A lower bound from overlapping impurity models for a C₂₀H₁₄ hydrocarbon with two hexagons and two heptagons in the Hubbard model

The molecule is C₂₀H₁₄, with the SMILES C1=Cc2ccccc2C=C2C=Cc3ccccc3C=C12. Its 20 carbons, numbered in that order, have one π orbital each, and the 23 bonds are 1–2–…–20, 1–20, 3–8, 10–20 and 13–18. The Hamiltonian is H = −t Σ hᵢⱼ + U Σ nᵢ↑nᵢ↓, where hᵢⱼ = Σσ (c†ᵢσ cⱼσ + h.c.) hops along a bond. Here t = 1 and U = 4, so energies are in units of t.

We bound E₀, the lowest energy of this finite lattice model with 20 π electrons, by writing H as small impurity models plus free electrons.

Bounds are rounded outwards (lower ones down, upper ones up). Gaps and their percentages come from the printed numbers.

The Hückel levels are −2.420, −2.225, −1.886, −1.587, −1.343, −1.336, −1.133, −0.934, −0.664, −0.094, 0.338, 0.521, 0.859, 1.068, 1.280, 1.373, 1.509, 2.136, 2.267 and 2.270, so 20 free electrons close a shell below a gap of 0.432. The best determinant found, which breaks spin symmetry with |n↑ − n↓| up to 0.78, gives −10.303 and a matrix-product state of bond dimension 320 gives E₀ ≤ −12.726. The difference, 2.423, serves as the correlation energy.

Let P be the spin-summed density matrix of free electrons at a temperature τ. For τ = 1, the best of seven tried for single atoms, the chemical potential is 0.0006 and the occupations, each rounded from its full value, are 1.84, 1.81, 1.74, 1.66, 1.59, 1.58, 1.51, 1.44, 1.32, 1.05, 0.83, 0.75, 0.60, 0.51, 0.44, 0.40, 0.36, 0.21 and 0.19 (×2). In P, atom i is tied to just one other orbital, its bath fᵢ ∝ Σ Pᵢⱼcⱼ over j ≠ i. Since 4n↑n↓ = 2(n − 1)² + 2(n − 1), we take from H, for each atom, the two-orbital piece 2(nᵢ − 1)² − vΣσ(c†ᵢσfᵢσ + h.c.) + a(nᵢ − 1) + b(Σσ f†ᵢσfᵢσ − 1), with fᵢ normalized. What remains has no interaction, and the lowest energies of all the parts add up to a lower bound, although the fᵢ overlap. A piece's lowest energy is taken over all electron numbers. Below, fᵢ is row i of 100P, rounded and without its smallest entries, for the first of the equivalent atoms; v, a and b are tuned; and the slack is the piece's mean in the symmetry-averaged trial state less its bound.

atoms | fᵢ ∝ | v | a | b | energy ≥ | slack
1, 11 | 41c₂ + 38c₂₀ − 3c₄ − 2c₈ − 2c₉ − 2c₁₁ − 2c₁₈ | 0.59 | −0.02 | −0.03 | −0.5468 | 0.122
2, 12 | 41c₁ + 38c₃ − 3c₁₉ − 2c₅ − 2c₇ − 2c₉ − 2c₁₀ | 0.59 | −0.02 | −0.02 | −0.5468 | 0.131
3, 13 | 39c₄ + 38c₂ + 36c₈ − 5c₆ − 2c₁₀ − 2c₂₀ | 0.73 | −0.03 | −0.02 | −0.7697 | 0.164
4, 14 | 41c₅ + 39c₃ − 5c₇ − 3c₁ − 2c₉ | 0.6 | 0 | 0.02 | −0.5621 | 0.108
5, 15 | 41c₄ + 41c₆ − 5c₈ − 2c₂ | 0.62 | −0.02 | 0 | −0.5931 | 0.102
6, 16 | 41c₅ + 41c₇ − 5c₃ − 2c₉ | 0.61 | −0.01 | 0 | −0.5775 | 0.101
7, 17 | 41c₆ + 39c₈ − 5c₄ − 2c₂ − 2c₁₀ | 0.62 | −0.02 | 0 | −0.5931 | 0.112
8, 18 | 39c₇ + 39c₉ + 36c₃ − 5c₅ − 2c₁ − 2c₁₁ − 2c₂₀ | 0.75 | 0.01 | 0.01 | −0.8028 | 0.165
9, 19 | 39c₈ + 39c₁₀ − 3c₁₂ − 2c₁ − 2c₂ − 2c₄ − 2c₆ − 2c₁₉ | 0.58 | 0.01 | −0.01 | −0.5316 | 0.157
10, 20 | 39c₉ + 38c₁₁ + 36c₂₀ − 2c₂ − 2c₃ − 2c₇ − 2c₁₃ − 2c₁₈ | 0.74 | −0.04 | −0.08 | −0.7863 | 0.184

The 20 pieces add up to at least −12.6196. H's one-body matrix less theirs has eigenvalues e = −0.541, −0.445, −0.217, −0.130, −0.073, −0.055, −0.024, −0.009, 0.012, 0.014, 0.016, 0.019, 0.031, 0.046, 0.060, 0.124, 0.187, 0.474, 0.518 and 0.532, and the remainder is Σ e(n − 1) over those orbitals. With 20 electrons Σ e(n − 1) is at least −3.476, so E₀ ≥ −3.476 − 12.6196 = −16.0956. The 20 pieces' slacks add up to 2.692, which is 80% of the 3.3696 between this and the upper bound. The pieces take so much hopping that the gap at the Fermi level shrinks from 0.432 to almost nothing in the remainder.

With P unrounded, τ sets how far the baths reach. A piece can also be a bond with its baths (orthogonalized to it and each other), any one-body terms and tuned shares of U. Each bound is found and verified in about 0.5 s for atoms and 2.0 s for bonds, and gaps are shares of the correlation energy.

τ | neighbours' share of Σ Pᵢⱼ², i ≠ j | E₀ ≥ from 20 atoms | gap | E₀ ≥ from 23 bonds | gap
0.1 | 86% | −18.748 | 249% | −16.300 | 148%
0.2 | 89% | −17.970 | 216% | −15.804 | 127%
0.3 | 92% | −17.354 | 191% | −15.392 | 110%
0.5 | 95% | −16.557 | 158% | −14.694 | 81%
0.7 | 98% | −16.197 | 143% | −14.278 | 64%
1 | 99% | −16.043 | 137% | −13.995 | 52%
2 | 99.9% | −16.116 | 140% | −14.292 | 65%

Without baths, the bounds and gaps are −27.210 (598%) for atoms, −22.688 (411%) for bonds, −17.677 (204%) for triples and −15.054 (96%) for connected sets of four. At best, −13.995 ≤ E₀ ≤ −12.726. At other U, the best of those temperatures give:

U | best determinant | E₀ ≤ | τ | E₀ ≥ from atoms | gap | τ | E₀ ≥ from bonds | gap
0.5 | −24.739 | −24.821 | 0.2 | −25.146 | 396% | 0.1 | −24.927 | 129%
1 | −22.236 | −22.568 | 0.3 | −23.393 | 248% | 0.1 | −22.886 | 96%
2 | −17.243 | −18.580 | 0.5 | −20.515 | 145% | 0.7 | −19.463 | 66%
8 | −5.407 | −7.185 | 2 | −10.388 | 180% | 2 | −8.263 | 61%